Counting the levels of the Deutsch potential

In the continuum in three dimensions, H = −½∇² + V(r) in atomic units, with V(r) = −(1 − e^(−0.02r))/r. For E = −0.005, −0.007 and −0.009, limit the number N(ℓ) of levels below E with angular momentum ℓ, and the total Σ(2ℓ + 1)N(ℓ).

Limits and their constants are rounded outwards to the digits shown (lower ones down, upper ones up), before being turned into whole counts. The tables' limits and the percentages come from the printed numbers.

In t = ln r, N(ℓ) counts the levels of −d²/dt² − q below −λ², where λ = ℓ + ½ and q = r²(E − V)/0.5. At E = −0.005, q = r(2 − 0.01r − 2e^(−0.02r)), which peaks at r ≈ 110 and vanishes at 196. As q ≤ 74.73 ≤ 9.5², only ℓ ≤ 8 can count (Hardy). Each nodal interval needs its own share of ∫q₊^p dt, where q₊ = max(q, 0) (Bargmann for p = 1, otherwise Glaser–Martin–Grosse–Thirring):
∫q₊ dt ≈ 101.904, times 1/2, gives N ≤ 50.96/λ
∫q₊² dt ≈ 5276.0, times 3/16, gives N ≤ 989.3/λ³
∫q₊⁴ dt ≈ 2.0669×10⁷, times 945/8192, gives N ≤ 2385000/λ⁷
∫√q₊ dt ≈ 17.494, times 2/π, gives N ≤ 11.14, as V is monotonic (Calogero–Cohn)
Solvable wells in t, with y ∝ r^b, give both limits. Morse's c + A(2y − y²) has ⌈(√A − √(λ² − c))/|b| − ½⌉ levels. Pöschl and Teller's c + Ay/(1 + y)² has ⌈(√(A + b²/4) − 2√(λ² − c))/b − ½⌉ levels. A negative count means none. Interval arithmetic proves:
(a) Aimed at ℓ = 6, y = r/110 allows q ≥ −56.64 + 130(2y − y²), so N ≥ ⌈10.901 − √(λ² + 56.64)⌉.
(b) Aimed at ℓ = 0, y = (r/120)^(3/2) allows q ≥ −0.81 + 72(2y − y²), so N ≥ ⌈5.156 − 2√(λ² + 0.81)/3⌉.
(c) Aimed at ℓ = 6, y = (r/110)³ allows q ≤ 22.39 + 212y/(1 + y)², so N ≤ ⌈4.380 − 2√(λ² − 22.39)/3⌉ for λ² > 22.39.
(d) Aimed at ℓ = 0, y = r/110 allows q ≤ 76(2y − y²), so N ≤ ⌈8.218 − λ⌉.
The table has the three integral limits that depend on λ, which are to be rounded down, and the lettered ones, which are to be rounded up. Then come the range that all the limits prove, Calogero and Cohn's included, and the true N from a validated node count.
ℓ | p=1 | p=2 | p=4 | (a) | (b) | (c) | (d) | proved | N
0 | 101.92 | 7920 | 306000000 | 3.35 | 4.46 | none | 7.72 | 5–8 | 5
1 | 33.98 | 294 | 140000 | 3.22 | 3.98 | none | 6.72 | 4–7 | 5
2 | 20.4 | 63.4 | 3910 | 2.97 | 3.38 | none | 5.72 | 4–6 | 4
3 | 14.6 | 23.1 | 371 | 2.60 | 2.74 | none | 4.72 | 3–5 | 4
4 | 11.4 | 10.9 | 63.9 | 2.13 | 2.09 | none | 3.72 | 3–4 | 3
5 | 9.27 | 5.95 | 15.7 | 1.57 | 1.44 | 2.52 | 2.72 | 2–3 | 2
6 | 7.84 | 3.61 | 4.87 | 0.95 | 0.78 | 1.41 | 1.72 | 1–2 | 2
7 | 6.80 | 2.35 | 1.79 | 0.27 | 0.12 | 0.51 | 0.72 | 1 | 1
8 | 5.996 | 1.62 | 0.75 | −0.46 | −0.55 | −0.32 | −0.28 | 0 | 0
The total, 158, is bracketed by 5 + 12 + 20 + 21 + 27 + 22 + 13 + 15 = 135 and 8 + 21 + 30 + 35 + 36 + 33 + 26 + 15 = 204. For ℓ ≤ 8, Bargmann alone allows 862, and all the integrals 375. Numerically, as λ rises from ½, N drops at λ ≈ 1.95, 3.59, 5.12, 6.57 and 7.97. These have Σλ ≈ 25.20 and Σλ³ ≈ 977.8, which are 49% and 99% of their Lieb–Thirring limits, 50.96 and 989.3.

At E = −0.007, q = r(2 − 0.014r − 2e^(−0.02r)), which peaks at r ≈ 80 and vanishes at 133. As q ≤ 38.1 ≤ 6.5², only ℓ ≤ 5 can count. The integrals are about 49.172, 1288.5, 1306100 and 11.944, so N ≤ 24.59/λ, 241.6/λ³, 150700/λ⁷ and 7.61.
(a) Aimed at ℓ = 4, y = (r/80)^(5/4) allows q ≥ −11.99 + 50(2y − y²), so N ≥ ⌈5.156 − 4√(λ² + 11.99)/5⌉.
(b) Aimed at ℓ = 0, y = (r/80)^(3/2) allows q ≥ −1.34 + 38(2y − y²), so N ≥ ⌈3.609 − 2√(λ² + 1.34)/3⌉.
(c) Aimed at ℓ = 4, y = (r/74)⁴ allows q ≤ 14.01 + 108y/(1 + y)², so N ≤ ⌈2.146 − √(λ² − 14.01)/2⌉ for λ² > 14.01.
(d) Aimed at ℓ = 0, y = (r/58)^(5/2) allows q ≤ 0.17 + 204y/(1 + y)², so N ≤ ⌈5.235 − 4√(λ² − 0.17)/5⌉.
ℓ | p=1 | p=2 | p=4 | (a) | (b) | (c) | (d) | proved | N
0 | 49.2 | 1940 | 19300000 | 2.35 | 2.76 | none | 5.01 | 3–6 | 4
1 | 16.4 | 71.6 | 8830 | 2.13 | 2.34 | none | 4.09 | 3–5 | 3
2 | 9.84 | 15.5 | 247 | 1.73 | 1.77 | none | 3.27 | 2–4 | 2
3 | 7.03 | 5.64 | 23.5 | 1.21 | 1.15 | none | 2.46 | 2–3 | 2
4 | 5.47 | 2.66 | 4.04 | 0.61 | 0.51 | 0.90 | 1.66 | 1 | 1
5 | 4.48 | 1.46 | 0.99 | −0.05 | −0.14 | 0.14 | 0.85 | 0 | 0
The total, 46, is bracketed by 3 + 9 + 10 + 14 + 9 = 45 and 6 + 15 + 20 + 21 + 9 = 71.

At E = −0.009, q = r(2 − 0.018r − 2e^(−0.02r)), which peaks at r ≈ 58 and vanishes at 94.2. As q ≤ 19.09 ≤ 4.5², only ℓ ≤ 3 can count. The integrals are about 23.735, 310.06, 78645 and 8.2027, so N ≤ 11.87/λ, 58.14/λ³, 9073/λ⁷ and 5.23.
(a) Aimed at ℓ = 0, y = (r/58)^(3/2) allows q ≥ −0.71 + 18(2y − y²), so N ≥ ⌈2.328 − 2√(λ² + 0.71)/3⌉.
(b) Aimed at ℓ = 2, y = (r/51)³ allows q ≤ 2.02 + 76y/(1 + y)², so N ≤ ⌈2.449 − 2√(λ² − 2.02)/3⌉ for λ² > 2.02.
(c) Aimed at ℓ = 0, y = (r/45)^(5/2) allows q ≤ 0.13 + 92y/(1 + y)², so N ≤ ⌈3.370 − 4√(λ² − 0.13)/5⌉.
ℓ | p=1 | p=2 | p=4 | (a) | (b) | (c) | proved | N
0 | 23.8 | 466 | 1170000 | 1.67 | none | 3.10 | 2–4 | 2
1 | 7.92 | 17.3 | 532 | 1.18 | 2.13 | 2.21 | 2–3 | 2
2 | 4.75 | 3.73 | 14.9 | 0.56 | 1.08 | 1.40 | 1–2 | 1
3 | 3.40 | 1.36 | 1.42 | −0.08 | 0.32 | 0.59 | 0–1 | 1
The total, 20, is bracketed by 2 + 6 + 5 = 13 and 4 + 9 + 10 + 7 = 30.